Quantum Max Cut on a 3-regular graph with 10 vertices and 15 edges

On 10 qubits, hᵢⱼ = (1 − SWAPᵢⱼ)/2 projects on a singlet. Bound the top eigenvalue λ of Σ hᵢⱼ over the 15 edges 1–2, 1–9, 1–10, 2–3, 2–7, 3–4, 3–6, 4–5, 4–8, 5–6, 5–10, 6–7, 7–8, 8–9, 9–10.

Bounds are rounded outwards (lower ones down, upper ones up). Percentages come from the printed bounds, and the share of λ that the matching achieves is rounded down.

Any state's score bounds λ from below. A maximum cut, {1,3,5,7,9} | {2,4,6,8,10}, misses 1–9, 4–8, and scores 13/2 as a product state. Singlets on the matching 1–9, 2–7, 3–6, 4–8, 5–10 leave 1/4 on the other edges, and score 5 + 10/4 = 7.5.

From above, a star of d edges has Σh ≤ (d+1)/2, so the positive parts of 2⟨h⟩ − 1 form a fractional matching. Its dual, yᵢ + yⱼ ≥ 1 with y = 1/2 on every vertex, gives λ ≤ (15 + 5)/2 = 10.

Squares of Hermitian operators are nonnegative, and expand by h² = h and {hᵢⱼ, hᵢₖ} = (hᵢⱼ + hᵢₖ − hⱼₖ)/2. Images are under (1 10)(2 5)(3 6)(4 7).
  (9 − 6h₁,₂ − 3h₂,₃ − 4h₂,₇)² = 81 − 51h₁,₂ − 30h₂,₃ − 38h₂,₇ − 9h₁,₃ − 12h₁,₇ − 6h₃,₇, weight 11, 2 images
  (10 − 4h₂,₃ − 7h₃,₄ − 5h₃,₆)² = 100 − 40h₂,₃ − 59.5h₃,₄ − 47.5h₃,₆ − 14h₂,₄ − 10h₂,₆ − 17.5h₄,₆, weight 6, 2 images
  (5 − 2(h₂,₇ + h₇,₈) − 3h₆,₇)² = 25 − 11(h₂,₇ + h₇,₈) − 15h₆,₇ − 3(h₂,₆ + h₆,₈) − 2h₂,₈, weight 14, 2 images
  (5 − 2(h₄,₈ + h₇,₈) − 3h₈,₉)² = 25 − 11(h₄,₈ + h₇,₈) − 15h₈,₉ − 2h₄,₇ − 3(h₄,₉ + h₇,₉), weight 38
  (3 − 2(h₁,₉ + h₁,₁₀ + h₉,₁₀))² = 9 − 6(h₁,₉ + h₁,₁₀ + h₉,₁₀), weight 95
The weighted sum is ≥ 0, with constant 2×11×81 + 2×6×100 + 2×14×25 + 38×25 + 95×9 = 5487. Dropping non-edges, each coefficient of −h should reach 570:
  1–2, 5–10: 11×51 = 561, short by 9 each
  1–9, 9–10: 95×6 = 570
  1–10: 95×6 = 570
  2–3, 5–6: 11×30 + 6×40 = 570
  2–7, 4–5: 11×38 + 14×11 = 572
  3–4, 6–7: 6×59.5 + 14×15 = 567, short by 3 each
  3–6: 2×6×47.5 = 570
  4–8, 7–8: 14×11 + 38×11 = 572
  8–9: 38×15 = 570
Since h ≤ 1, λ ≤ (5487 + 24)/570 < 9.6685.

Diagonalization certifies 8.89793 ≤ λ ≤ 8.89794. Measured from the lower end, the stars are 12% off and these squares 8.7%. At level k of a hierarchy, a semidefinite program finds the best sum of squares of degree-k polynomials in Paulis or swaps:
  Pauli level 1 (25 moments): λ ≤ 12.6448, 42% off
  swap level 1 (351 moments): λ ≤ 9.1208, 2.5% off
  Pauli level 2 (351 moments, 0.2 s): λ ≤ 8.9523, 0.61% off
  swap level 1 plus products of two edges (1289 moments, 2 s): λ ≤ 8.89794, <0.001% off

Uncertified ⟨h⟩ at swap level 1 (in brackets, the top eigenstate), for one edge of each symmetry class: 0.68 (0.64) on 1–2, 0.40 (0.33) on 1–9, 0.65 (0.72) on 1–10, 0.60 (0.60) on 2–3, 0.64 (0.66) on 2–7, 0.70 (0.69) on 3–4, 0.62 (0.62) on 3–6, 0.49 (0.41) on 4–8, 0.82 (0.90) on 8–9.

Total spin 5 scores 0. For each lower total spin S, the top eigenvalue, and its bound from swap level 1 with ⟨hS²⟩ = S(S+1)⟨h⟩ imposed:
  S = 4, irrep [9,1], dimension 10 − 1 = 9: x/2 ≈ 2.798, where x⁴ − 14x³ + 69x² − 141x + 101 = 0; bound 2.860
  S = 3, irrep [8,2], dimension 45 − 10 = 35: 5.123; bound 5.444
  S = 2, irrep [7,3], dimension 120 − 45 = 75: 7.077; bound 7.383
  S = 1, irrep [6,4], dimension 210 − 120 = 90: 8.291; bound 8.616
  S = 0, irrep [5,5], dimension 252 − 210 = 42: 8.898; bound 9.097
Only S = 0 has a bound reaching λ.

By the printed squares alone, the matching achieves 7.5/9.6685 ≥ 77.5% of λ.